Raising a lower bound a few operators at a time: 5 electrons in 4 orbitals of CAs at 1.47 Å

CAs, with its nuclei 1.47 Å apart along z. We keep 5 electrons in 4 atom-centred combinations of ROHF/def2-TZVP orbitals of the doublet, and freeze the other 34. They are 1 = sp(As), 2 = p(C), 3 = p(As), 4 = sp(C).

Let a_p and b_p remove an up and a down electron from orbital p, and E_pq = a_p†a_q + b_p†b_q. Then H = Σ h_pq E_pq + ½ Σ (pq|rs) (E_pq E_rs − δ_qr E_ps) is defined by these rounded integrals, with h_pq = h_qp and (pq|rs) = (qp|rs) = (rs|pq). Any others are set to zero. That can drop small repulsion integrals. With that and the rounding, this H is only a model of the active space. Energies are in millihartree.
h11 = −1883, h22 = −1752, h33 = −1583, h44 = −1798, h14 = 93, h23 = −133
(11|11) = 487, (11|22) = 245, (11|33) = 389, (11|44) = 229, (22|22) = 621, (22|33) = 295, (22|44) = 544, (33|33) = 402, (33|44) = 266, (44|44) = 632
(12|12) = 2, (13|13) = 72, (14|14) = 3, (23|23) = 7, (24|24) = 46, (34|34) = 7
(11|23) = −6, (22|14) = −4, (22|23) = −5, (33|14) = −11, (33|23) = 5, (44|23) = −12
(12|13) = −8, (12|24) = −2, (13|34) = −11, (14|23) = −2, (24|34) = −7

E₀ is the lowest energy of this finite-basis H for 5 electrons with total spin 1/2. ⟨H⟩ is linear in the moments γ_pq = ⟨E_pq⟩ and Γ(pq|rs) = ⟨E_pq E_rs⟩ − δ_qr γ_ps, the spin-free one- and two-electron reduced density matrices (RDMs). As H is real, we can take the state to be real, with γ_pq = γ_qp and Γ(pq|rs) = Γ(rs|pq) = Γ(qp|sr). Minimizing ⟨H⟩ over all values of the moments that meet a chosen set of necessary conditions is a semidefinite program, and gives a lower bound (the variational 2-RDM method, or bootstrap).

Our operators are the excitations E_pq, the triplet excitations M_pq = √6 b_p†a_q, the singlet pairs S_pq = b_q a_p + b_p a_q, the triplet pairs T_pq = √6 a_q a_p, the hole pairs S† and T†, and c_p = √2 a_p and c†. The square roots only clear fractions. Averaging a state over all directions of its spin leaves γ and Γ unchanged, so we always do so, for trial states too. Then γ and Γ determine the averages of our operators' products. Normal ordering gives
⟨E_pq†E_rs⟩ = δ_pr γ_qs + Γ(qp|rs)
⟨M_pq†M_rs⟩ = 3δ_pr γ_qs − Γ(qp|rs) − 2Γ(qs|rp)
⟨S_pq†S_rs⟩ = Γ(pr|qs) + Γ(ps|qr)
⟨T_pq†T_rs⟩ = Γ(pr|qs) − Γ(ps|qr)
For holes, add 2δ_pq w_rs + 2δ_rs w_pq − δ_ps w_rq − δ_rq w_ps to each Γ(pq|rs), where w = δ − γ.

The N-representability conditions that we impose are:
- Sum rules, two for the number of electrons and one for the total spin: Σ γ_pp = 5, Σ_r Γ(pq|rr) = 4γ_pq and Σ Γ(pq|qp) = −4.
- Box bounds: 0 ≤ γ_pp ≤ 2, 0 ≤ Γ(pp|qq) ≤ 4, and any other γ is within ±1 and Γ within ±2.
- ⟨A†A⟩ ≥ 0 for each single operator A above.
- The square O†O has ⟨O†O⟩ ≥ 0 for every real combination O of the operators in a chosen basis, so that their moment matrix ⟨A†B⟩ is positive semidefinite. It has a block for each type of operator, and the constant 1 counts as type E. Complete blocks give the P (S, T), Q (S†, T†) and G (E, M) conditions.

This H is small enough to diagonalize, so we do that first. To make a trial state, we take the main kets of the exact lowest state, and optimize and round their amplitudes. This trial state, which we don't normalize, gives an upper bound. In its kets, pq creates the singlet pair a_p†b_q† + a_q†b_p†, pp creates a_p†b_p†, and a lone p creates a_p†.
ψ = 20|11 23 4⟩ + 14|11 22 4⟩ + 12|11 33 4⟩ + 4|23 44 1⟩ + 4|33 44 1⟩ + 3|11 24 3⟩ + 2|22 44 1⟩ − |22 33 4⟩
Its energy is U ≈ −5902.015, and its correlation energy, counted from the determinant of its most occupied natural orbitals, is 26. The orbitals hold 1.95, 1.04, 0.96 and 1.05 electrons. By the gap we mean U minus the lower bound, and by a gain or loss a rise or fall of the lower bound. We also solve with complete blocks beforehand, and use that bound and E₀ to judge our progress and decide when to stop.

We start with the operators that act only within orbitals {1, 4} or {2, 3}:
Complete blocks: c, c†
Block E: 1, E11, E14, E22, E23, E32, E33, E41, E44
Block M: M11, M14, M22, M23, M32, M33, M41, M44
Block S: all but S12, S13, S24 and S34
Block S†: all but S12†, S13†, S24† and S34†
Block T: T14, T23
Block T†: T14†, T23†
The bound is then −5912.94.

At each step we look for single operators or small groups that would rule out the current minimizer, and shortlist them, mainly by cheap estimates that use ψ. We try each candidate by solving again, and keep the one that raises the bound most per operator. Those that we show or work through are picked afterwards: the winner, and a sample that favours large gains and violations. Choices are made before rounding, and ties or very near ties are broken arbitrarily. Gains, losses and computed bounds follow from the rounded gaps, so a very small gain or loss shows as zero. Moments, matrix entries, weights and other diagnostics are each rounded from unrounded values, so they can disagree in the last digits, or show as zero when small. Numbers are computed in floating point unless they are called proved. Proved bounds are rounded outwards, and the windows between them come from the printed numbers, as do percentages. By the minimizer we mean the optimal moments, taken near their analytic centre if they aren't unique.

The dual solution is a certificate: it writes ⟨H⟩ as the bound plus nonnegative terms, such as weighted squares. A term's slack is its value in ψ, so the slacks add up to the gap and show where the bound, or ψ, falls short. In a tight certificate, an operator's square can therefore have a large weight only if the operator nearly annihilates ψ. A certificate's split into squares isn't unique, so squares that we quote in different places can come from different splits. If a square averages to −v at the minimizer, forcing it up to zero should raise the bound by about kv²/2, where k is its stiffness. A new operator often gains more than that, since it allows other squares too. One extra solve gives the stiffness of every square: 1/k = gᵀ(∇²Φ)⁻¹g, where g is the gradient of that average with respect to the independent moments, and Φ = −μ Σ log det is the interior-point solver's barrier, summed over the blocks and scalar inequalities, at the central path's point with μ = gap/200.

Step 1. The gap is 10.92. We try 20 candidates, and show 9.
Terms with most slack, taking at most one from each block: the square of M23 − 0.6 M22 + 0.44 M33 − 0.41 M32 + … with weight 29 has 3.4; the square of E11 + 0.93 E33 + 0.43 E14 − 2.96 + … with weight 199 has 1.8; the square of S11† − 0.5 S14† + 0.21 S44† + 0.15 S33† + … with weight 108 has 1.3.
The off-diagonal moments that lower the minimizer's energy most, relative to ψ, are Γ(24|42) = −0.88 (−0.68 in ψ; coefficient 46 in ⟨H⟩, counting every term with this moment), γ14 = −0.231 (−0.205 in ψ; coefficient 186 in ⟨H⟩), Γ(13|13) = −0.059 (−0.026 in ψ; coefficient 72 in ⟨H⟩) and Γ(24|43) = −0.39 (−0.48 in ψ; coefficient −14 in ⟨H⟩).
add | lowest eigenvector of the enlarged matrix | eigenvalue −v | eigenvector's square in ψ | k | kv²/2 | gain
E42, E43 | 0.9 E42 − 0.5 E43 | −0.13 | 0.041 | 240 | 2.0 | 1.81
M12, M31, M42 | M12 − 0.2 M42 + 0.08 M31 | −0.023 | 0.011 | 3100 | 0.82 | 0.90
S24, S34 | 0.9 S24 − 0.5 S34 | −0.14 | 0.047 | 280 | 2.7 | 2.21
S12†, S24† | 0.7 S12† − 0.7 S24† | −0.043 | 0.070 | 1200 | 1.1 | 1.18
S13†, S24†, S34† | 0.7 S24† − 0.6 S13† + 0.3 S34† | −0.094 | 0.053 | 290 | 1.3 | 4.12
S13†, S34† | S13† − 0.1 S34† | −0.017 | 0.0005 | 23000 | 3.3 | 1.67
S24†, S34† | 0.9 S24† + 0.4 S34† | −0.054 | 0.071 | 140 | 0.20 | 0.20
T12†, T13† | 0.9 T13† + 0.5 T12† | −0.017 | 0.0078 | 800 | 0.12 | 0.14
T13†, T34† | T13† + 0.2 T34† | −0.013 | 0.0027 | 5400 | 0.46 | 0.39
We keep S13†, S24† and S34†. To see why S13† and S34† go together, note that S13†|23 44 1⟩ = S34†|11 23 4⟩. These kets have amplitudes 4 and 20 in ψ, so they cancel in S13† − 0.2 S34†. Its square averages to 0.00092 in ψ, against 0.018 for S13† alone. The new certificate has S34† in the square of S13† − 0.3 S34† − 0.24 S24†, with weight 149, and its cross terms with S34† supply 89 of the coefficient 186 of γ14 in ⟨H⟩.

Step 2. The gap is 6.80. We try 13 candidates, and show 8.
Slack in each block or other part of the certificate, leaving out any that rounds to zero: single operators 0.1, E 1.4, M 3.7, S 0.4, S† 1.1, T† 0.1.
Terms with most slack: the square of M23 − 0.57 M22 − 0.47 M14 + 0.3 M44 + … with weight 32 has 2.4; the square of E33 + 0.87 E11 + 0.49 E14 − 2.84 + … with weight 178 has 1.0.
Off the diagonal, the energy is lowered most by Γ(24|42) = −0.79 (−0.68 in ψ; coefficient 46 in ⟨H⟩), Γ(13|13) = −0.049 (−0.026 in ψ; coefficient 72 in ⟨H⟩) and Γ(24|43) = −0.38 (−0.48 in ψ; coefficient −14 in ⟨H⟩).
The minimizer has Γ(13|24) = 0.17 (0.10 in ψ; coefficient 0 in ⟨H⟩) and Γ(14|23) = −0.30 (−0.24 in ψ; coefficient −4 in ⟨H⟩). For A = T12†, B = T34† and C = T24†,
⟨A†A⟩ = 6 − 3γ11 − 3γ22 + Γ(11|22) − Γ(12|21) = 0.14
⟨A†B⟩ = Γ(13|24) − Γ(14|23) = 0.470, ⟨B†B⟩ = 6 − 3γ33 − 3γ44 + Γ(33|44) − Γ(34|43) = 1.24
⟨A†C⟩ = 3γ14 + Γ(12|24) − Γ(14|22) = −0.44, ⟨B†C⟩ = −3γ23 + Γ(23|44) − Γ(24|43) = −1.39, ⟨C†C⟩ = 6 − 3γ22 − 3γ44 + Γ(22|44) − Γ(24|42) = 1.58
So O = A − 0.8B − 0.4C has ⟨O†O⟩ = −0.10, against 0.065 in ψ.
Adding T12†, T24† and T34† would give the enlarged matrix the lowest eigenvalue −0.053, whose eigenvector's square has stiffness 300, which suggests a gain of 0.42. They gain 0.67, though none of them helps alone.
Other candidates:
add | eigenvector | −v | in ψ | k | kv²/2 | gain
E13, E42, E43 | 0.8 E42 − 0.5 E43 − 0.3 E13 | −0.12 | 0.022 | 310 | 2.2 | 2.16
E42, E43 | 0.8 E42 − 0.5 E43 | −0.11 | 0.026 | 310 | 1.9 | 1.52
M12, M31, M42 | M12 − 0.2 M42 + 0.07 M31 | −0.011 | 0.0071 | 2700 | 0.16 | 0.16
S24, S34 | 0.8 S24 − 0.5 S34 | −0.10 | 0.030 | 340 | 1.7 | 1.72
S12† | 0.8 S13† − 0.5 S12† − 0.3 S34† − 0.1 S24† | −0.0032 | 0.0016 | 5300 | 0.03 | 0.05
T13†, T24† | T13† − 0.1 T24† | −0.014 | 0.017 | 2800 | 0.27 | 0.27
T13†, T34† | T13† + 0.1 T34† | −0.015 | 0.0056 | 6100 | 0.69 | 0.72
We keep S24 and S34. The operator S34 − S24 takes an electron from the antibonding combination of p(As) and p(C), φ3 − φ2 (where φ_p is orbital p), which holds only 0.08 electrons. So its square averages to only 0.087 in ψ, against 0.68 for S34 alone. The new certificate has S34 in the square of S24 − 0.69 S34, with weight 23.

Step 3. The gap is 5.08. We try 16 candidates, and show 9.
Slack by part: single operators 0.2, E 0.9, M 1.6, S 1.0, S† 1.3, T† 0.1.
Terms with most slack: the square of M33 + 0.87 M11 − 0.79 M32 + 0.48 M23 + … with weight 29 has 1.3; the square of S24 − 0.69 S34 with weight 23 has 0.9; the square of S11† − 0.54 S14† + 0.26 S44† + 0.11 S33† + … with weight 127 has 0.8.
(a) The minimizer has Γ(13|24) = 0.135 (0.103 in ψ; coefficient 0 in ⟨H⟩), Γ(24|42) = −0.729 (−0.68 in ψ; coefficient 46 in ⟨H⟩), γ22 = 1.039, γ23 = 0.914, γ33 = 0.964, Γ(13|31) = −0.914, Γ(13|34) = 0.159, Γ(24|43) = −0.464 and Γ(34|43) = −0.32. For O = E42 − 0.9 E13 − 0.5 E43,
⟨O†O⟩ = [γ22 + Γ(24|42)] + 0.81[γ33 + Γ(13|31)] + 0.25[γ33 + Γ(34|43)] − 1.8Γ(13|24) − [γ23 + Γ(24|43)] + 0.9Γ(13|34) = 0.310 + 0.041 + 0.161 − 0.243 − 0.450 + 0.143 = −0.038, against 0.021 in ψ.
Adding E13, E42 and E43 would give eigenvalue −0.019 and stiffness 1600, so we expect 0.29. They gain 0.45, though none of them helps alone.
(b) The minimizer has γ23 = 0.914 (0.926 in ψ; coefficient −266 in ⟨H⟩) and Γ(14|23) = −0.28 (−0.24 in ψ; coefficient −4 in ⟨H⟩). For A = T12†, B = T13† and C = T34†,
⟨A†A⟩ = 6 − 3γ11 − 3γ22 + Γ(11|22) − Γ(12|21) = 0.122
⟨A†B⟩ = −3γ23 + Γ(11|23) − Γ(12|31) = −0.055, ⟨B†B⟩ = 6 − 3γ11 − 3γ33 + Γ(11|33) − Γ(13|31) = 0.033
⟨A†C⟩ = Γ(13|24) − Γ(14|23) = 0.416, ⟨B†C⟩ = 3γ14 + Γ(13|34) − Γ(14|33) = −0.222, ⟨C†C⟩ = 6 − 3γ33 − 3γ44 + Γ(33|44) − Γ(34|43) = 1.31
So O = A − 0.9B − 0.5C has ⟨O†O⟩ = −0.041, against 0.0062 in ψ.
Adding T12†, T13† and T34† would give eigenvalue −0.020 and stiffness 420, so we expect 0.08. They gain 0.41, though none of them helps alone.
Gains from other candidates: E13, E21 and E42 → 0.36; E42 and E43 → 0.01; M13, M21 and M42 → 0.14; S12 → 0.02; S12 and S13 → 0.03; S12† → 0.10; T13† and T34† → 0.10.
We keep E13, E42 and E43. The operator E43 − E42 takes an electron from the antibonding combination of p(As) and p(C), φ3 − φ2, which holds only 0.08 electrons. So its square averages to only 0.080 in ψ, against 0.62 for E43 alone. The new certificate has E43 in the square of E13 − 0.79 E42 + 0.29 E43, with weight 28, and its cross terms with E43 supply −13 of the coefficient −14 of Γ(24|43) in ⟨H⟩.

Step 4. The gap is 4.63. We try 18 candidates, and show 9.
(a) The minimizer has Γ(14|23) = −0.28 (−0.24 in ψ; coefficient −4 in ⟨H⟩) and Γ(12|24) = 0.04 (0.08 in ψ; coefficient −4 in ⟨H⟩). For A = S12†, B = S24† and C = S34†,
⟨A†A⟩ = 2 − γ11 − γ22 + Γ(11|22) + Γ(12|21) = 0.032
⟨A†B⟩ = −γ14 + Γ(12|24) + Γ(14|22) = 0.079, ⟨B†B⟩ = 2 − γ22 − γ44 + Γ(22|44) + Γ(24|42) = 0.253
⟨A†C⟩ = Γ(13|24) + Γ(14|23) = −0.160, ⟨B†C⟩ = −γ23 + Γ(23|44) + Γ(24|43) = −0.420, ⟨C†C⟩ = 2 − γ33 − γ44 + Γ(33|44) + Γ(34|43) = 0.695
So O = A + 0.7B + 0.7C has ⟨O†O⟩ = −0.028, against 0.027 in ψ.
Adding S12† would give eigenvalue −0.017 and stiffness 1500, so we expect 0.22. It gains 0.22.
(b) The minimizer has Γ(12|31) = −0.892 (−0.904 in ψ; coefficient −16 in ⟨H⟩) and Γ(12|24) = 0.04 (0.08 in ψ; coefficient −4 in ⟨H⟩). For A = E12, B = E13 and C = E42,
⟨A†A⟩ = γ22 + Γ(12|21) = 0.0077
⟨A†B⟩ = γ23 + Γ(12|31) = 0.0232, ⟨B†B⟩ = γ33 + Γ(13|31) = 0.053
⟨A†C⟩ = Γ(12|24) = 0.039, ⟨B†C⟩ = Γ(13|24) = 0.123, ⟨C†C⟩ = γ22 + Γ(24|42) = 0.31
So O = A − 0.9B + 0.2C has ⟨O†O⟩ = −0.0074, against 0.014 in ψ.
Adding E12 would give eigenvalue −0.0058 and stiffness 1800, so we expect 0.03. It gains 0.05.
(c) The minimizer has Γ(11|23) = 1.773 (1.808 in ψ; coefficient −12 in ⟨H⟩). For A = M12 and B = M13,
⟨A†A⟩ = 3γ22 − 2Γ(11|22) − Γ(12|21) = 0.058
⟨A†B⟩ = 3γ23 − 2Γ(11|23) − Γ(12|31) = 0.0919, ⟨B†B⟩ = 3γ33 − 2Γ(11|33) − Γ(13|31) = 0.126
So O = A − 0.7B has ⟨O†O⟩ = −0.0089, against 0.014 in ψ.
Adding M12 and M13 would give eigenvalue −0.0059 and stiffness 1000, so we expect 0.02. They gain 0.02, though neither helps alone.
Gains from other candidates: E12 and E21 → 0.16; E21 → 0.09; M12, M13 and M31 → 0.33; S12 and S13 → 0.00; T12† and T13† → 0.15; T13† and T34† → 0.32.
We keep S12†, which puts a singlet pair into sp(As) and p(C). The operator S12† + S13† puts an electron into the bonding combination of p(C) and p(As), φ2 + φ3, which already holds 1.93 electrons. So its square averages to only 0.0037 in ψ, against 0.029 for S12† alone. The new certificate has S12† in the square of S13† + 0.71 S12† + 0.15 S24† + 0.08 S34†, with weight 25.

Step 5. The gap is 4.41. We try 19 candidates, and show 6.
Off the diagonal, the energy is lowered most by Γ(13|13) = −0.047 (−0.026 in ψ; coefficient 72 in ⟨H⟩), Γ(24|42) = −0.709 (−0.677 in ψ; coefficient 46 in ⟨H⟩) and γ14 = −0.210 (−0.205 in ψ; coefficient 186 in ⟨H⟩).
The minimizer has Γ(13|24) = 0.124 (0.103 in ψ; coefficient 0 in ⟨H⟩) and Γ(24|42) = −0.709 (−0.677 in ψ; coefficient 46 in ⟨H⟩). For A = E13, B = E42, C = E43 and D = E21,
⟨A†A⟩ = γ33 + Γ(13|31) = 0.0526
⟨A†B⟩ = Γ(13|24) = 0.1236, ⟨B†B⟩ = γ22 + Γ(24|42) = 0.3215
⟨A†C⟩ = Γ(13|34) = 0.1553, ⟨B†C⟩ = γ23 + Γ(24|43) = 0.4367, ⟨C†C⟩ = γ33 + Γ(34|43) = 0.624
⟨A†D⟩ = Γ(12|13) = 0.063, ⟨B†D⟩ = Γ(12|42) = 0.011, ⟨C†D⟩ = Γ(12|43) = −0.017, ⟨D†D⟩ = γ11 + Γ(12|21) = 0.93
So O = A − 0.8B + 0.3C − 0.05D has ⟨O†O⟩ = −0.0023, against 0.014 in ψ.
Adding E21 would give eigenvalue −0.0013 and stiffness 59000, so we expect 0.05. It gains 0.07.
Other candidates:
add | eigenvector | −v | in ψ | k | kv²/2 | gain
E21, E31 | 0.8 E13 − 0.6 E42 + 0.2 E43 − 0.1 E21 + … | −0.0023 | 0.0067 | 47000 | 0.12 | 0.13
M12, M13, M31 | 0.8 M12 − 0.5 M13 + 0.08 M31 | −0.023 | 0.0082 | 1900 | 0.50 | 0.38
M12, M31, M42 | M12 − 0.2 M42 + 0.06 M31 | −0.014 | 0.0060 | 5400 | 0.53 | 0.45
T12†, T13† | 0.9 T13† + 0.5 T12† | −0.014 | 0.0064 | 1300 | 0.13 | 0.10
T13†, T24†, T34† | 0.9 T13† + 0.3 T34† + 0.1 T24† | −0.015 | 0.0013 | 4200 | 0.47 | 0.74
We keep T13†, T24† and T34†. The operator T24† + T34† puts an electron into the bonding combination of p(C) and p(As), φ2 + φ3, which already holds 1.93 electrons. So its square averages to only 0.17 in ψ, against 1.5 for T24† alone. The new certificate has T24† in the square of T13† + 0.25 T34† + 0.07 T24†, with weight 115, and its cross terms with T24† supply −3.8 of the coefficient −14 of Γ(24|43) in ⟨H⟩.

Step 6. The gap is 3.67. We try 11 candidates, and show 8.
Slack by part: single operators 0.08, E 0.87, M 1.02, S 0.14, S† 1.37, T† 0.19.
add | eigenvector | −v | in ψ | k | kv²/2 | gain
E21 | 0.9 E13 − 0.5 E42 + 0.1 E43 − 0.05 E21 | −0.0016 | 0.0029 | 72000 | 0.09 | 0.12
E21, E31 | 0.9 E13 − 0.4 E42 − 0.1 E21 + 0.1 E43 + … | −0.0035 | 0.0030 | 50000 | 0.31 | 0.29
E24 | 0.9 E13 − 0.5 E42 + 0.2 E43 + 0.05 E24 | −0.00078 | 0.0046 | 110000 | 0.03 | 0.06
E24, E34 | 0.8 E13 + 0.5 E24 + 0.3 E34 − 0.3 E42 + … | −0.0064 | 0.011 | 5500 | 0.11 | 0.25
E31 | 0.8 E13 − 0.5 E42 + 0.2 E43 + 0.02 E31 | −0.00036 | 0.0038 | 170000 | 0.01 | 0.03
M12, M13, M31 | 0.8 M12 − 0.6 M13 + 0.08 M31 | −0.0094 | 0.0077 | 1100 | 0.05 | 0.05
M12, M31, M42 | M12 − 0.2 M42 + 0.07 M31 | −0.0030 | 0.0064 | 6900 | 0.03 | 0.04
T12† | 0.9 T12† − 0.3 T34† − 0.2 T13† + 0.03 T24† | −0.0023 | 0.00069 | 1600 | <0.01 | 0.01
We keep E21 and E31. The operator E31 + E21 puts an electron into the bonding combination of p(As) and p(C), φ3 + φ2, which already holds 1.93 electrons. So its square averages to only 0.14 in ψ, against 1.0 for E31 alone. The new certificate has E31 in the square of E13 − 0.57 E42 + 0.17 E43 − 0.15 E21 − 0.11 E31, with weight 74.

Step 7. The gap is 3.38. We try 10 candidates, and show 6.
Terms with most slack: the square of M23 − 0.93 M14 + 0.53 M32 + 0.48 M11 + … with weight 19 has 0.8; the square of S11† − 0.73 S14† + 0.26 S44† + 0.14 S33† + … with weight 95 has 0.7; the square of E13 − 0.57 E42 + 0.17 E43 − 0.15 E21 + … with weight 74 has 0.35.
Gains from some candidates: E12 → 0.00; E12 and E34 → 0.02; E24 → 0.03; E24 and E34 → 0.12; M12, M13 and M31 → 0.06; T12† → 0.02.
A larger group can help where its members can't. So when progress is slow, we may also add many of a block's operators at once, and repeatedly drop those that the certificate needs least. Of the groups along the way that are small enough for one step (never over 14) and keep over 15% of the gain that the pruning starts with, we take the one that gains most per operator. Blocks that are hardly violated or lack fewer than four operators are left out. A dash means that the operators added gain too little to be worth pruning, or that pruning left no such group.
block | lowest eigenvalue if complete | missing operators | gain from all | group left by pruning | its gain | per operator
M | −0.024 | 8 | 0.73 | M12, M21, M24, M31, M34, M42 | 0.57 | 0.10
We keep M12, M21, M24, M31, M34 and M42.

With 20 operators added, the bound is −5904.825 and the gap is 2.810. We stop here, because little is left to gain in this way.

To judge what completing one block would gain, we can add up kv²/2 over the negative eigenvectors that it would have at the last minimizer:
block | lowest eigenvalue | Σ kv²/2 | gain
E | −0.0069 | 0.079 | 0.131
M | −0.010 | 0.075 | 0.164
S | 0 | 0 | 0.000
T | 0.013 | 0 | 0.000
T† | −0.0084 | 0.028 | 0.061
Completing every block, which gives all of P, Q and G, would leave a gap of 2.489. Adding the T1 and T2 conditions as well, ⟨O†O + OO†⟩ ≥ 0 for every cubic O, would leave 0.346.

To see which of the first 6 choices still matter, we take each out of the final basis in turn:
operators | gain when added | loss if removed now
S13†, S24†, S34† | 4.12 | 3.67
S24, S34 | 1.72 | 0.000
E13, E42, E43 | 0.45 | 1.42
S12† | 0.22 | 0.51
T13†, T24†, T34† | 0.74 | 0.49
E21, E31 | 0.29 | 0.151

The sum-of-squares certificate for the conditions that we chose, rounded to rational numbers and verified in exact arithmetic, proves E₀ ≥ −5904.825. These are some of its main squares:
weight | operator | slack
210 | E33 + 0.61 E11 + 0.38 E14 − 2.33 + … | 0.30
84 | S13† − 0.45 S24† − 0.39 S34† + 0.33 S12† | 0.24
60 | E13 − 0.63 E42 + 0.21 E43 − 0.12 E21 + … | 0.35
29 | M23 − 0.48 M14 + 0.46 M11 + 0.4 M33 + … | 0.47
28 | M32 − 0.64 M14 − 0.57 M33 + 0.22 M11 + … | 0.49
5.3 | S44 − 0.99 S23 + 0.78 S22 + 0.64 S33 + … | 0.10
Note that S24†|11 33 4⟩ = −S34†|11 23 4⟩. These kets have amplitudes 12 and 20 in ψ, so they cancel in S24† + 0.6 S34†. Its square averages to 0.032 in ψ, against 0.31 for S24† alone.

With the trial state, we have proved −5904.825 ≤ E₀ ≤ −5902.014, a window of 2.811, or 11% of ψ's correlation energy. Our earlier diagonalization gave E₀ ≈ −5902.315, so the lower bound is off by 2.510 and the upper by 0.301.